Band gap of a local-pseudopotential model of AlAs in the strained zincblende structure

The lattice is body-centred tetragonal (I4̄m2), with a = 4.06 Å and c/a = 1.35. In conventional axes, a primitive cell has Al at (0, 0, 0), and As at (0, 1/2, 1/4). Reciprocal vectors G = (h, j, l) have integer entries with h + j + l even, and a position τ has phase G·τ = 2π(hτ₁ + jτ₂ + lτ₃).

In eV, an electron has H = 9.12 |k + G|² + V, where |G|² = h² + j² + (la/c)², with no spin–orbit coupling and no cutoff on G. V(G) is the mean of w exp(−iG·τ) over the two atoms' positions τ. The model's form factors w vanish except at these G and their images under symmetry:

G | G² | w of Al | w of As
(1, 0, 1) | 1.549 | −2.03 | −3.93
(1, 1, 0) | 2 | −1.34 | −3
(0, 0, 2) | 2.195 | −1.07 | −2.63
(2, 0, 0) | 4 | 0.46 | 0.11
(1, 1, 2) | 4.195 | 0.51 | 0.28
(2, 1, 1) | 5.549 | 0.81 | 1.08
(1, 0, 3) | 5.938 | 0.81 | 1.08
(2, 0, 2) | 6.195 | 0.79 | 1.06

The lowest four bands Eₙ(k) are filled. Bound the gap Δ = min E₅(k) − max E₄(k) over the whole zone.

Bounds on V, |k| and the bands are rounded outwards (lower ones down, upper ones up), and scaled squared distances up. Unless stated otherwise, percentages and bounds on Δ come from the printed numbers.

Each species' structure factor gives the Fourier coefficients:

G | count | Σ exp(−iG·τ), Al | Σ exp(−iG·τ), As | V(G)
(1, 0, 1) | 8 | 1 | −i | −1.015 + 1.965i
(1, 1, 0) | 4 | 1 | −1 | 0.83
(0, 0, 2) | 2 | 1 | −1 | 0.78
(2, 0, 0) | 4 | 1 | 1 | 0.285
(1, 1, 2) | 8 | 1 | 1 | 0.395
(2, 1, 1) | 16 | 1 | i | 0.405 + 0.54i
(1, 0, 3) | 8 | 1 | i | 0.405 + 0.54i
(2, 0, 2) | 8 | 1 | −1 | −0.135

With their counts, the sizes add up to about 44.2, and subdividing the cell proves V ≥ −17.3. Symmetry and time reversal leave 1/16 of the zone, a polyhedron with 8 corners, among them Γ = (0, 0, 0). There |k| ≤ 0.807, so beyond a cutoff H ≥ d(G) = 9.12(|G| − 0.807)² − 17.3. Once every d exceeds 15, the Ritz matrix minus Σ V|G⟩⟨G|V/(d − 15) over omitted waves (Schur) is a lower matrix, whose levels below 15 eV are lower bounds. Where a coarse search puts the edges, the two matrices give:

waves | next G² | least d | E₄ at Γ | E₅ at (0, 0, 1)
27 | 5.55 | 5 | ≤ 8.90, no lower bound | ≤ 10.88, no lower bound
59 | 8 | 20 | [8.34, 8.68] | [9.98, 10.42]
137 | 13.55 | 58 | [8.575, 8.596] | [10.293, 10.311]
283 | 21.94 | 120 | [8.587302, 8.587384] | [10.30112, 10.30134]

With 283 waves, the main points of the zone have these levels.

k | levels for V = 0 | lower bands, roughly | E₄ | E₅
Γ | 0, 14.12 (×8) | −3.2, 8.4, 8.4 | [8.58, 8.59] | [11.65, 11.66]
(1/2, 0, 1/2) | 3.53 (×2), 12.65 (×4) | −1.6, 2.8, 7.4 | [7.75, 7.76] | [11.00, 11.01]
(1/2, 1/2, 0) | 4.56 (×2), 9.56 (×4) | −1.0, 2.7, 6.4 | [6.35, 6.36] | [10.55, 10.56]
(0, 0, 1) | 5.00 (×2), 9.12 (×4) | −0.8, 3.0, 6.0 | [6.03, 6.04] | [10.30, 10.31]
(1/2, 1/2, 1/2) | 5.81 (×4), 15.82 (×4) | −0.9, 3.0, 5.3 | [5.64, 5.65] | [13.58, 13.59]
about (0.774, 0, 0) | 5.47 (×3), 9.58 (×2) | −0.9, 3.1, 5.2 | [6.33, 6.34] | [10.78, 10.79]
about (0.774, 0.226, 0) | 5.93 (×4), 14.16 (×2) | −0.9, 3.1, 5.3 | [5.63, 5.64] | [12.85, 12.86]

In between, H(k) − 9.12|k|² is affine in k. So on a tetrahedron, the top Ritz value in the centre's four valence states is convex, and its corner values bound E₄ from above. For E₅, add to the lower matrix a large multiple of the projector on the centre's four lowest states. That has rank four, so the least eigenvalue μ is still at most E₅. For any point c, μ − 9.12|k − c|² is concave in k, so its least value at the corners bounds the whole cell. With rounded entries, twelve tetrahedra give E₅ ≥ 8.82:

corners (worst 6 cells) | μ there | c | 9.12 × squared distance to c | least difference
Γ, (1/2, 0, 1/2), (329/1458, 0, 1), (1/2, 329/2916, 1/2) | 10.49, 10.57, 9.94, 10.70 | (0.12, 0, 0.55) | 1.65, 1.33, 1.12, 1.45 | 8.82
Γ, (0, 0, 1), (329/1458, 0, 1), (329/1458, 329/1458, 1) | 10.55, 9.74, 10.46, 11.97 | (0, 0, 0.58) | 1.69, 0.89, 1.35, 1.82 | 8.85
Γ, (1/2, 329/2916, 1/2), (329/1458, 0, 1), (329/1458, 329/1458, 1) | 10.50, 10.40, 10.15, 11.84 | (0.12, 0, 0.53) | 1.54, 1.44, 1.21, 1.68 | 8.94
Γ, (1/2, 1/2, 0), (1/2, 1/2, 1/2), (1129/1458, 329/1458, 0) | 10.44, 9.96, 11.56, 11.77 | (0.28, 0.28, 0) | 1.44, 0.89, 2.14, 2.26 | 9.00
(1/4, 1/4, 1/4), (1129/1458, 0, 0), (1/2, 1/2, 1/2), (1129/2916, 329/2916, 0) | 11.46, 9.69, 10.59, 12.21 | (0.67, 0.2, 0.2) | 1.65, 0.67, 1.54, 1.00 | 9.02
Γ, (1/2, 329/2916, 1/2), (1/2, 1/2, 1/2), (329/1458, 329/1458, 1) | 10.47, 11.43, 11.83, 10.71 | (0.11, 0.11, 0.48) | 1.38, 1.39, 2.78, 1.60 | 9.05

Conversely, E₄ ≥ 8.587302 at Γ and E₅ ≤ 10.2876 at (0, 0, 29/32), found by the bisection below, so Δ ≤ 1.700298. The slack is the distance to that, as a share of its size. Now bisect the worst cell repeatedly, each half keeping its parent's bound if that is better. Here the corner values and distances aren't rounded.

tetrahedra | max E₄ ≤ | min E₅ ≥ | Δ ≥ | slack | time
5 + 5 | 15.81 | 6.22 | −9.59 | 664% | 0.8 s
12 + 12 | 11.94 | 8.83 | −3.11 | 283% | 2.7 s
50 + 50 | 9.63 | 9.86 | 0.23 | 86% | 12 s
200 + 200 | 8.609 | 10.285 | 1.676 | 1.4% | 48 s
600 + 200 | 8.5874 | 10.2856 | 1.6982 | 0.12% | 64 s

So 1.6982 ≤ Δ ≤ 1.700298 eV in this model. Before rounding, the cutoff's uncertainty in the two levels behind the upper bound makes up 16% of this interval. Discarding the cells whose bounds rule them out puts the maximum within 0.013 of Γ and the minimum within 0.11 of (0, 0, 29/32), up to symmetry, so the gap is indirect. The direct gap at Γ is at least 11.6502 − 8.587384 = 3.062816.

Measured from E₄ at Γ, band 5 at three of these points depends on the six shells with the largest sums of |V(G)|² as follows.

w set to 0 at | (1/2, 1/2, 0) | (0, 0, 1) | about (0.774, 0, 0)
no shell | [1.96, 1.98] | [1.71, 1.73] | [2.19, 2.21]
G² = 1.549 | [−3.65, −3.64] | [−4.04, −4.03] | [−3.24, −3.23]
G² = 2 | [1.13, 1.14] | [0.10, 0.11] | [1.04, 1.05]
G² = 2.195 | [1.61, 1.62] | [1.63, 1.65] | [2.10, 2.11]
G² = 4.195 | [1.31, 1.32] | [1.50, 1.51] | [1.98, 2.00]
G² = 5.549 | [0.74, 0.75] | [0.07, 0.08] | [0.62, 0.63]
G² = 5.938 | [0.48, 0.49] | [0.62, 0.63] | [1.10, 1.11]